Ground state of a quantum tree with three Dirichlet ends

The wires are AB, AC, CD, DE, DG, FH, HK, IL, LM, AO of length 1; CF, FI, IJ, HO, LO of length 3. On each, the Hamiltonian is −d²/dx². At an end marked O, ψ = 0. At the vertices A to M, ψ is continuous and its outgoing slopes add up to zero. Bound the lowest level λ₁.

Bounds are rounded outwards (lower ones down, upper ones up), and the tabulated energies are rounded up. Gaps come from the printed bounds.

The total length is 25, and cutting AB, CD, DE, DG, HK, IJ or LM would isolate a part from O, so rearrangement onto an interval with one free end gives λ₁ ≥ π²/2500 ≥ 0.00394.

The torsion function w solves −w″ = 1. Its vertex values, named after the vertices, obey Σ(own − neighbour's)/ℓ = Σℓ/2, summed over a vertex's wires, of lengths ℓ:

6A − 2B − 2C = 3
−2A + 2B = 1
−6A + 14C − 6D − 2F = 15
−2C + 6D − 2E − 2G = 3
−2D + 2E = 1
−2C + 10F − 6H − 2I = 21
−2D + 2G = 1
−6F + 14H − 6K = 15
−2F + 10I − 2J − 6L = 21
−2I + 2J = 9
−2H + 2K = 1
−6I + 14L − 6M = 15
−2L + 2M = 1

So (A, B, C, D, E, F, G, H, I, J, K, L, M) = (1452, 1535, 2572, 2987, 3070, 3442, 3070, 2955, 4030, 4777, 3038, 3396, 3479)/166.

wire | ℓ | w, with x from the first end | maximum | ∫w | ∫w²
AB | 1 | 726/83 + x − x²/2 | 9.247 at B | 9.08 | 82.47
AC | 1 | 726/83 + 1203x/166 − x²/2 | 15.49 at C | 12.20 | 152.73
CD | 1 | 1286/83 + 3x − x²/2 | 17.99 at D | 16.83 | 283.68
CF | 3 | 1286/83 + 539x/166 − x²/2 | 20.73 at F | 56.59 | 1074.81
DE | 1 | 2987/166 + x − x²/2 | 18.49 at E | 18.33 | 335.91
DG | 1 | 2987/166 + x − x²/2 | 18.49 at G | 18.33 | 335.91
FH | 1 | 1721/83 − 202x/83 − x²/2 | 20.73 at F | 19.35 | 375.20
FI | 3 | 1721/83 + 445x/166 − x²/2 | 24.33 at x = 445/166 | 69.77 | 1626.00
HK | 1 | 2955/166 + x − x²/2 | 18.30 at K | 18.13 | 328.88
IJ | 3 | 2015/83 + 3x − x²/2 | 28.78 at J | 81.83 | 2237.52
IL | 1 | 2015/83 − 551x/166 − x²/2 | 24.28 at I | 22.45 | 505.26
LM | 1 | 1698/83 + x − x²/2 | 20.96 at M | 20.79 | 432.29
AO | 1 | 726/83 − 1369x/166 − x²/2 | 8.747 at A | 4.46 | 26.24
HO | 3 | 2955/166 − 368x/83 − x²/2 | 17.80 at H | 28.95 | 358.96
LO | 3 | 1698/83 − 883x/166 − x²/2 | 20.46 at L | 32.94 | 466.58

For a positive function, the least value of −w″/w is a lower bound (Barta), so λ₁ ≥ 1/max w ≥ 0.03474. As a trial state, w gives λ₁ ≤ ∫w/∫w² ≈ 430.0/8622, at most 0.04988.

Grounding one more vertex (ψ = 0 there) gives a lowest level of at most λ₂. The new torsion function peaks at 161/6 for A, 27.82 for B, 24.71 for C, 25.97 for D, 481/18 for E, 237/14 for F, 481/18 for G, 21.20 for H, 675/47 for I, 16.39 for J, 191/8 for K, 109/7 for L and 17.00 for M. With I grounded it has A = 314/47, B = 675/94, C = 534/47, D = 1303/94, E = 675/47, F = 489/47, G = 675/47, H = 945/94, J = 9/2, K = 496/47, L = 9/4, M = 11/4 and peaks at E and at G, so Barta gives λ₂ ≥ 0.0696.

With more digits, the energy of w is 430.03/8622.4 ≈ 0.04987, and its variance is 25/8622.4 − 0.04987² ≈ 0.000412. Temple's bound is 0.04987 − 0.000412/(0.0696 − 0.04987), so λ₁ ≥ 0.02898, no better than Barta's 0.03474. Each further step solves −v″ = w and replaces w by v. The table gives its energy and variance, and Temple's bound both with λ₂ ≥ 0.0696 and with λ₂ ≥ 0.109, which an exact count of levels proves.

step | upper | variance | lower, with 0.0696 | with 0.109 | smaller gap/upper | time so far
1 | 0.049874 | 0.000412 | 0.02898 | 0.04290 | 14% | <1 ms
2 | 0.048659 | 1.445×10⁻⁵ | 0.04796 | 0.04841 | 0.51% | 3 ms
3 | 0.04848111 | 2.61×10⁻⁶ | 0.048357 | 0.048437 | 0.091% | 6 ms
4 | 0.04844671 | 5.12×10⁻⁷ | 0.0484225 | 0.0484382 | 0.018% | 9 ms